Masses 1, 1, 5, 5 and 10 with charges 1, 2, 2, 2 and 1 in a 2D trap, at coupling 0.2

In the 2D continuum (ħ = 1), with no exchange symmetry imposed,
H = p₁²/2 + p₂²/2 + p₃²/10 + p₄²/10 + p₅²/20 + r₁²/2 + r₂² + r₃² + r₄² + r₅²/2 + 0.4/r₁₂ + 0.4/r₁₃ + 0.4/r₁₄ + 0.2/r₁₅ + 0.8/r₂₃ + 0.8/r₂₄ + 0.4/r₂₅ + 0.8/r₃₄ + 0.4/r₃₅ + 0.4/r₄₅.
Bound the lowest energy E.

Final and intermediate bounds are rounded outwards (lower ones down, upper ones up), with their coefficients rounded in the safe direction. Gaps come from the printed bounds.

1. No repulsion. Dropping the positive repulsion leaves independent oscillators, so E ≥ (1 + √2 + √10/5 + √10/5 + √10/10) ≥ 3.995.

2. Tangents. By convexity in r², g/r ≥ 3g/(2d) − gr²/(2d³):
d = 1.6: 0.4/r₁₂ ≥ 0.375 − 0.098r₁₂²/2
d = 1.4: 0.4/r₁₃ ≥ 0.4285 − 0.146r₁₃²/2
d = 1.4: 0.4/r₁₄ ≥ 0.4285 − 0.146r₁₄²/2
d = 1.4: 0.2/r₁₅ ≥ 0.2142 − 0.073r₁₅²/2
d = 1.3: 0.8/r₂₃ ≥ 0.9230 − 0.365r₂₃²/2
d = 1.3: 0.8/r₂₄ ≥ 0.9230 − 0.365r₂₄²/2
d = 1.3: 0.4/r₂₅ ≥ 0.4615 − 0.183r₂₅²/2
d = 1.2: 0.8/r₃₄ ≥ 1 − 0.463r₃₄²/2
d = 1.2: 0.4/r₃₅ ≥ 0.5 − 0.232r₃₅²/2
d = 1.2: 0.4/r₄₅ ≥ 0.5 − 0.232r₄₅²/2
The potential is then at least 5.7537 + Σ Kᵢⱼrᵢ·rⱼ/2, with K = [0.537, 0.098, 0.146, 0.146, 0.073; 0.098, 0.989, 0.365, 0.365, 0.183; 0.146, 0.365, 0.794, 0.463, 0.232; 0.146, 0.365, 0.463, 0.794, 0.232; 0.073, 0.183, 0.232, 0.232, 0.28].

3. A sum of squares. For symmetric B and the mass matrix M, Σ ‖(∇ⱼ + (Br)ⱼ)ψ‖²/(2mⱼ) ≥ 0 says that the kinetic energy plus r·BM⁻¹Br/2 is at least Σ Bᵢᵢ/mᵢ. B = [0.72, 0.05, 0.11, 0.11, 0.06; 0.05, 0.97, 0.25, 0.25, 0.13; 0.11, 0.25, 1.79, 0.53, 0.32; 0.11, 0.25, 0.53, 1.79, 0.32; 0.06, 0.13, 0.32, 0.32, 1.44] leaves
K − BM⁻¹B = [0.0109, 0.00172, 0.00134, 0.00134, 0.00058; 0.00172, 0.01891, −0.00316, −0.00316, 0.00318; 0.00134, −0.00316, 0.01216, −0.00132, −0.00166; 0.00134, −0.00316, −0.00132, 0.01216, −0.00166; 0.00058, 0.00318, −0.00166, −0.00166, 0.01118],
which is diagonally dominant, hence nonnegative. Dropping it, E ≥ 5.7537 + (0.72 + 0.97 + 1.79/5 + 1.79/5 + 1.44/10) ≥ 8.303.

4. A Gaussian trial state. In exp(−r·Cr/20), ⟨pᵢ²⟩ = Cᵢᵢ/10, and each Cartesian component has the covariance 5C⁻¹. A component of rᵢⱼ has the variance σ² = 5(C⁻¹ᵢᵢ + C⁻¹ⱼⱼ − 2C⁻¹ᵢⱼ), and ⟨1/rᵢⱼ⟩ = √(π/2)/σ. Take C = [6, 1, 1, 1, 1; 1, 9, 3, 3, 2; 1, 3, 16, 6, 4; 1, 3, 6, 16, 4; 1, 2, 4, 4, 12], whose leading minors are 6, 53, 791, 10520, 109320, with C⁻¹ = [18800, −1560, −460, −460, −1000; −1560, 13620, −1590, −1590, −1080; −460, −1590, 8501, −2431, −1720; −460, −1590, −2431, 8501, −1720; −1000, −1080, −1720, −1720, 10520]/109320.
Kinetic energy: 0.05(6 + 9 + 16/5 + 16/5 + 12/10) = 1.13
Trap: 5(18800 + 2·13620 + 2·8501 + 2·8501 + 10520)/109320 ≤ 4.1422
Repulsion: √(10932π)·(0.4/√35540 + 0.4/√28221 + 0.4/√28221 + 0.2/√31320 + 0.8/√25301 + 0.8/√25301 + 0.4/√26300 + 0.8/√21864 + 0.4/√22461 + 0.4/√22461) ≤ 5.7983
So E ≤ 1.13 + 4.1422 + 5.7983 ≤ 11.071.

Result: 8.303 ≤ E ≤ 11.071. The gap is 39.1% of the trial energy's rise above step 1, 7.076.

Second case. With no exchange symmetry imposed,
H = p₁²/2 + p₂²/2 + p₃²/10 + p₄²/10 + p₅²/20 + r₁²/2 + r₂² + r₃² + r₄² + r₅²/2 + 1/r₁₂ + 1/r₁₃ + 1/r₁₄ + 0.5/r₁₅ + 2/r₂₃ + 2/r₂₄ + 1/r₂₅ + 2/r₃₄ + 1/r₃₅ + 1/r₄₅.

1. No repulsion. Dropping the positive repulsion leaves independent oscillators, so E ≥ (1 + √2 + √10/5 + √10/5 + √10/10) ≥ 3.99.

2. Tangents. By convexity in r², g/r ≥ 3g/(2d) − gr²/(2d³):
d = 1.8443: 1/r₁₂ ≥ 0.813 − 0.160r₁₂²/2
d = 1.73: 1/r₁₃ ≥ 0.867 − 0.194r₁₃²/2
d = 1.73: 1/r₁₄ ≥ 0.867 − 0.194r₁₄²/2
d = 2: 0.5/r₁₅ ≥ 0.375 − 0.063r₁₅²/2
d = 1.7: 2/r₂₃ ≥ 1.764 − 0.408r₂₃²/2
d = 1.7: 2/r₂₄ ≥ 1.764 − 0.408r₂₄²/2
d = 1.7: 1/r₂₅ ≥ 0.882 − 0.204r₂₅²/2
d = 1.6: 2/r₃₄ ≥ 1.875 − 0.489r₃₄²/2
d = 1.6: 1/r₃₅ ≥ 0.937 − 0.245r₃₅²/2
d = 1.6: 1/r₄₅ ≥ 0.937 − 0.245r₄₅²/2
The potential is then at least 11.081 + Σ Kᵢⱼrᵢ·rⱼ/2, with K = [0.389, 0.16, 0.194, 0.194, 0.063; 0.16, 0.82, 0.408, 0.408, 0.204; 0.194, 0.408, 0.664, 0.489, 0.245; 0.194, 0.408, 0.489, 0.664, 0.245; 0.063, 0.204, 0.245, 0.245, 0.243].

3. A sum of squares. B = [0.59, 0.1, 0.16, 0.16, 0.03; 0.1, 0.87, 0.3, 0.3, 0.16; 0.16, 0.3, 1.49, 0.6, 0.35; 0.16, 0.3, 0.6, 1.49, 0.35; 0.03, 0.16, 0.35, 0.35, 1.23] leaves
K − BM⁻¹B = [0.02057, −0.00568, 0.00167, 0.00167, 0.00321; −0.00568, 0.01454, 0, 0, 0.00012; 0.00167, 0, 0.02013, 0.00355, 0.00285; 0.00167, 0, 0.00355, 0.02013, 0.00285; 0.00321, 0.00012, 0.00285, 0.00285, 0.01621],
which is diagonally dominant, hence nonnegative. Dropping it, E ≥ 11.081 + (0.59 + 0.87 + 1.49/5 + 1.49/5 + 1.23/10) = 13.26.

4. A Gaussian trial state. Take C = [7, 0, 3, 1, 0; 0, 8, 4, 5, 1; 3, 4, 11, 6, 4; 1, 5, 6, 11, 4; 0, 1, 4, 4, 15], whose leading minors are 7, 56, 432, 2812, 35667, with C⁻¹ = [6046, 1047, −2216, −7, 523; 1047, 6759, −1599, −2532, 651; −2216, −1599, 5803, −1897, −935; −7, −2532, −1897, 5740, −856; 523, 651, −935, −856, 2812]/35667.
Kinetic energy: 0.05(7 + 8 + 11/5 + 11/5 + 15/10) = 1.045
Trap: 5(6046 + 2·6759 + 2·5803 + 2·5740 + 2812)/35667 ≤ 6.374
Repulsion: √(3566.7π)·(1/√10711 + 1/√16281 + 1/√11800 + 0.5/√7812 + 2/√15760 + 2/√17563 + 1/√8269 + 2/√15337 + 1/√10485 + 1/√10264) ≤ 11.662
So E ≤ 1.045 + 6.374 + 11.662 ≤ 19.09.

Result: 13.26 ≤ E ≤ 19.09. The gap is 38.6% of the trial energy's rise above step 1, 15.1.

Third case. With no exchange symmetry imposed,
H = p₁²/2 + p₂²/2 + p₃²/10 + p₄²/10 + p₅²/20 + r₁²/2 + r₂² + r₃² + r₄² + r₅²/2 + 2/r₁₂ + 2/r₁₃ + 2/r₁₄ + 1/r₁₅ + 4/r₂₃ + 4/r₂₄ + 2/r₂₅ + 4/r₃₄ + 2/r₃₅ + 2/r₄₅.

1. No repulsion. As in the last case.

2. Tangents. By convexity in r², g/r ≥ 3g/(2d) − gr²/(2d³):
d = 2.2: 2/r₁₂ ≥ 1.363 − 0.188r₁₂²/2
d = 2.1: 2/r₁₃ ≥ 1.428 − 0.216r₁₃²/2
d = 2.11: 2/r₁₄ ≥ 1.421 − 0.213r₁₄²/2
d = 2.0323: 1/r₁₅ ≥ 0.738 − 0.120r₁₅²/2
d = 2.03: 4/r₂₃ ≥ 2.955 − 0.479r₂₃²/2
d = 2.03: 4/r₂₄ ≥ 2.955 − 0.479r₂₄²/2
d = 2.1: 2/r₂₅ ≥ 1.428 − 0.216r₂₅²/2
d = 2: 4/r₃₄ ≥ 3 − 0.5r₃₄²/2
d = 2.1: 2/r₃₅ ≥ 1.428 − 0.216r₃₅²/2
d = 2.1: 2/r₄₅ ≥ 1.428 − 0.216r₄₅²/2
The potential is then at least 18.144 + Σ Kᵢⱼrᵢ·rⱼ/2, with K = [0.263, 0.188, 0.216, 0.213, 0.12; 0.188, 0.638, 0.479, 0.479, 0.216; 0.216, 0.479, 0.589, 0.5, 0.216; 0.213, 0.479, 0.5, 0.592, 0.216; 0.12, 0.216, 0.216, 0.216, 0.232].

3. A sum of squares. B = [0.47, 0.13, 0.19, 0.19, 0.13; 0.13, 0.73, 0.41, 0.41, 0.19; 0.19, 0.41, 1.22, 0.59, 0.23; 0.19, 0.41, 0.59, 1.23, 0.24; 0.13, 0.19, 0.23, 0.24, 1.21] leaves
K − BM⁻¹B = [0.00907, −0.00163, 0.00163, −0.00188, 0.00061; −0.00163, 0.01735, 0.00221, 0.0012, −0.00113; 0.00163, 0.00221, 0.01221, 0.00118, 0.00113; −0.00188, 0.0012, 0.00118, 0.00984, −0.00182; 0.00061, −0.00113, 0.00113, −0.00182, 0.01049],
which is diagonally dominant, hence nonnegative. Dropping it, E ≥ 18.144 + (0.47 + 0.73 + 1.22/5 + 1.23/5 + 1.21/10) ≥ 19.95.

4. A Gaussian trial state. Take C = [6, 0, 2, 2, 2; 0, 8, 5, 5, 2; 2, 5, 10, 5, 2; 2, 5, 5, 10, 2; 2, 2, 2, 2, 12], whose leading minors are 6, 48, 298, 1780, 19280, with C⁻¹ = [3980, 1220, −860, −860, −580; 1220, 4540, −1620, −1620, −420; −860, −1620, 3228, −628, −20; −860, −1620, −628, 3228, −20; −580, −420, −20, −20, 1780]/19280.
Kinetic energy: 0.05(6 + 8 + 10/5 + 10/5 + 12/10) = 0.96
Trap: 5(3980 + 2·4540 + 2·3228 + 2·3228 + 1780)/19280 ≤ 7.198
Repulsion: √(1928π)·(2/√6080 + 2/√8928 + 2/√8928 + 1/√6920 + 4/√11008 + 4/√11008 + 2/√7160 + 4/√7712 + 2/√5048 + 2/√5048) ≤ 21.927
So E ≤ 0.96 + 7.198 + 21.927 ≤ 30.09.

Result: 19.95 ≤ E ≤ 30.09. The gap is 38.9% of the trial energy's rise above step 1, 26.1.